The mean repulsion in the lowest ²Pᵉ level of Si¹¹⁺, from bounds on energies

Si¹¹⁺ has three electrons around a clamped point nucleus of charge Z = 14. In the continuum, H = Σᵢ(pᵢ²/2 − 14/rᵢ) + Σᵢ<ⱼ 1/rᵢⱼ hartree. The sector ²Pᵉ has spin 1/2, L = 1 and even parity, with multiplets at E₁ ≤ E₂ ≤ …. Enclose the mean of A = Σᵢ<ⱼ 1/rᵢⱼ in the exact state at E₁.

Bounds are rounded outwards (lower ones down, upper ones up), with the last percentage rounded down. Widths and that percentage come from the printed numbers.

Let E(s) be the lowest ²Pᵉ level of H + sA. Using the exact state as a trial function for it gives E(s) ≤ E₁ + s⟨A⟩. So an upper bound on E₁ and a lower bound on E(s) confine ⟨A⟩, from below if s > 0 and from above if s < 0. With 300 Gaussians exp(−Σ aᵢⱼ rᵢ·rⱼ) times one component of u × v, with u and v linear in the rᵢ, projected on ²Pᵉ, E₁ ≤ −138.138244. That state has ⟨A⟩ = 8.3913, which isn't a bound. A separate calculation gives E₁ ≥ −138.139 and E₂ ≥ −127.752.

The free step is s = −1, where the sector begins with 1s2p² at −147. It gives ⟨A⟩ ≤ 8.862. For comparison, unscreened orbitals (1s2p²) have, in Slater integrals, 2F⁰(1s,2p) + G¹(1s,2p)/3 + F⁰(2p,2p) − F²(2p,2p)/5 = (118/243 + 112/6561 + 93/512 − 9/512)Z ≈ 0.6667Z = 9.334.

Smaller steps need Temple's inequality, and so a lower bound ρ on the second level of H + sA. For s > 0, A ≥ 0 lets ρ stay at −127.752. For s < 0, H + sA = (1 − |s|)H + |s|(H − A), so ρ = −127.752(1 − |s|) − 147|s| will do. We reoptimize the Gaussians for each s, and use the form of the inequality that weights the residual by inverse kinetic energy, in ball arithmetic. The sixth column is the width of E(s)'s enclosure divided by the size of s.
s | ρ | E(s) ≤ | E(s) ≥ | ⟨A⟩ | width per step | seconds
−0.3 | −133.527 | −140.697848 | −140.698215 | ≤ 8.534 | 0.0012 | 16
−0.1 | −129.677 | −138.982063 | −138.982375 | ≤ 8.4414 | 0.0031 | 14
−0.03 | −128.330 | −138.390406 | −138.390687 | ≤ 8.4148 | 0.0094 | 14
−0.01 | −127.945 | −138.222204 | −138.222493 | ≤ 8.4249 | 0.029 | 14
0.01 | −127.752 | −138.054377 | −138.054669 | ≥ 8.3575 | 0.029 | 15
0.03 | −127.752 | −137.886925 | −137.887223 | ≥ 8.3673 | 0.0099 | 14
0.1 | −127.752 | −137.303789 | −137.304116 | ≥ 8.3412 | 0.0033 | 14
0.3 | −127.752 | −135.662914 | −135.663372 | ≥ 8.249 | 0.0015 | 15

The best steps are 0.03 and −0.03, so 8.3673 ≤ ⟨A⟩ ≤ 8.4148, a width of 0.57% of 8.3913. At s = 0 the same inequality gives E₁ ≥ −138.138533, a width of only 2.9×10⁻⁴. The upper bounds at s = 0 and ±0.3 bend as −0.47s², so a step costs about 0.47|s| + 2.9×10⁻⁴/|s|. That is least at |s| = 0.025, where the two sides add up to 0.047, against the actual 0.048.

With −138.138533 ≤ E₁ ≤ −138.138244, the virial theorem 2E₁ = ⟨A⟩ − 14⟨Σ1/rᵢ⟩ puts ⟨Σ1/rᵢ⟩ in [20.3316, 20.3352], against 21.00 without repulsion. By Jensen's inequality the mean distance between two electrons is at least 3/8.4148 ≥ 0.356, and the trial state's is 0.464. The unscreened 9.334 is at least 10% too high.